Moment bounds for a ligand-bridged pair of spin-3/2 ions, with a hole

The cluster has seven orbitals and seven electrons, with model parameters in eV:
- ions A and B: orbitals d₁, d₂ and d₃ at ε = −7.6; U = 4, J = 0.6
- ligand L: orbital p at ε = −3; U = 3
Each atom has Σ εᵢnᵢ + U Σ nᵢ↑nᵢ↓, plus Kanamori's (U − 5J/2)nᵢnⱼ − 2J Sᵢ·Sⱼ + J(c†ᵢ↑c†ᵢ↓cⱼ↓cⱼ↑ + h.c.) for each pair of its orbitals. The hopping −t Σσ (c†ᵢσ cⱼσ + h.c.) has t = 0.6 for A(d₁)–L(p) and B(d₁)–L(p).

E(S) is this finite model's lowest energy with total spin S, measured from −35.4 eV, the rounded minimum without hopping. Do high-degree operators on single atoms or bilinears between atoms give the better lower bound?

Bounds are rounded outwards (lower ones down, upper ones up, after a tiny safety margin that can shift even round values). Gaps and percentages come from the printed numbers, and those marked ≤ are rounded up.

Writing n(s) for n electrons with spin s, the interacting atoms have these lowest energies at and near their fillings:
- A and B: 2(0) at −11.8; 2(1) at −13; 3(1/2) at −14.4; 3(3/2) at −16.2; 4(0) at −13; 4(1) at −14.2
- L: 0(0) at 0; 1(1/2) at −3; 2(0) at −3

Without hopping, a lowest state has 3(3/2) on A, 1(1/2) on L and 3(3/2) on B, at −16.2 − 3 − 16.2. With it, numerical eigenvectors give E(1/2) ≤ −0.30908, E(3/2) ≤ −0.36561, E(5/2) ≤ −0.42033 and E(7/2) ≤ 0.0001. For certified lower bounds we minimize ⟨H⟩ over symmetric moments that make ⟨X†Y⟩ positive semidefinite for X and Y in one list for the whole cluster, in a state annihilated by Σnᵢ − 7, by the total Sᶻ − S and S⁺, and by operators that lead to an impossible sector. The list always has 1, c, c† and the bilinears within each atom.

One route adds the bilinears between atoms, which gives the D, Q and G conditions. The other makes each interacting atom's density matrix positive, and adds the spin-½ parts of its cubic operators c†cc and quintic ones c†c†ccc, with adjoints, in which just one orbital, a hopping one, appears an odd number of times. For example, with A's orbitals numbered in order, the commutator of c₁↑ with that atom's energy is −7.6c₁↑ + 4n₁↓c₁↑ + 2.2n₂↑c₁↑ + 2.8n₂↓c₁↑ − 0.6S⁻₂c₁↓ + 0.6c†₁↓c₂↓c₂↑ + 2.2n₃↑c₁↑ + 2.8n₃↓c₁↑ − 0.6S⁻₃c₁↓ + 0.6c†₁↓c₃↓c₃↑. Spin dressing adds Sᶻc↑ + S⁻c↓, with an ion's spin and another atom's hopping electron.

constraints | moments for each S | seconds | E(1/2) ≥ | E(3/2) ≥ | E(5/2) ≥ | gap/|E(5/2)|
atomic density matrices | 90, 90, 90 | 0.3 | −1.698 | −1.698 | −1.334 | 217%
those + cubic | 136, 136, 136 | 0.6 | −0.516 | −0.510 | −0.4297 | 2.2%
those + cubic + quintic | 386, 386, 386 | 2.5 | −0.509 | −0.503 | −0.4291 | 2.1%
DQG | 96, 96, 96 | 0.4 | −0.3979 | −0.4291 | −0.42034 | ≤0.01%
DQG + atomic density matrices | 134, 134, 134 | 0.7 | −0.3975 | −0.4270 | −0.42034 | ≤0.01%
both routes | 412, 412, 412 | 3.5 | −0.3903 | −0.4176 | −0.42034 | ≤0.01%
both + spin dressing | 529, 529, 529 | 5.1 | −0.3359 | −0.3835 | −0.42034 | ≤0.01%

For the sextet, which hopping takes down to −0.420 eV, DQG ends within 0.01 meV, while the atomic route leaves 8.77 meV. The trial states put the quartet 54.72 meV above the sextet, and the table proves at least 36.83 meV. These are some uncertified optimal moments for S = 5/2, each rounded on its own, where a hop is Σσ (c†c + h.c.).

mean of | first row | with cubic | DQG | last row | trial state, symmetrized
electrons in A(d₁) | 1.000 | 0.979 | 0.981 | 0.981 | 0.981
electrons in A(d₂) | 1.000 | 1.000 | 1.000 | 1.000 | 1.000
electrons in L(p) | 1.000 | 1.041 | 1.037 | 1.037 | 1.037
spin squared on A | 3.581 | 3.644 | 3.647 | 3.647 | 3.647
hop A(d₁)–L(p) | 1.280 | 0.686 | 0.678 | 0.678 | 0.678
spin product of A and B | 1.435 | 2.039 | 2.161 | 2.161 | 2.161

Scaling every hopping changes the comparison as follows.

S | factor | E(S) ≤ | with cubic | gap | DQG | gap
1/2 | 0.25 | −0.0192 | −0.0348 | 81% | −0.0269 | 40%
1/2 | 0.5 | −0.0770 | −0.1368 | 78% | −0.1052 | 37%
1/2 | 2 | −1.2059 | −1.718 | 42% | −1.381 | 15%
1/2 | 4 | −3.9779 | −4.746 | 19% | −4.131 | 3.8%
3/2 | 0.25 | −0.0230 | −0.0340 | 48% | −0.0290 | 26%
3/2 | 0.5 | −0.0921 | −0.1344 | 46% | −0.1139 | 24%
3/2 | 2 | −1.3643 | −1.707 | 25% | −1.472 | 7.9%
3/2 | 4 | −4.2266 | −4.735 | 12% | −4.3084 | 1.9%
5/2 | 0.25 | −0.026884 | −0.02758 | 2.6% | −0.026885 | ≤0.01%
5/2 | 0.5 | −0.10720 | −0.1103 | 2.9% | −0.10721 | ≤0.01%
5/2 | 2 | −1.50857 | −1.5251 | 1.1% | −1.50858 | ≤0.01%
5/2 | 4 | −4.45289 | −4.4730 | 0.45% | −4.45290 | ≤0.01%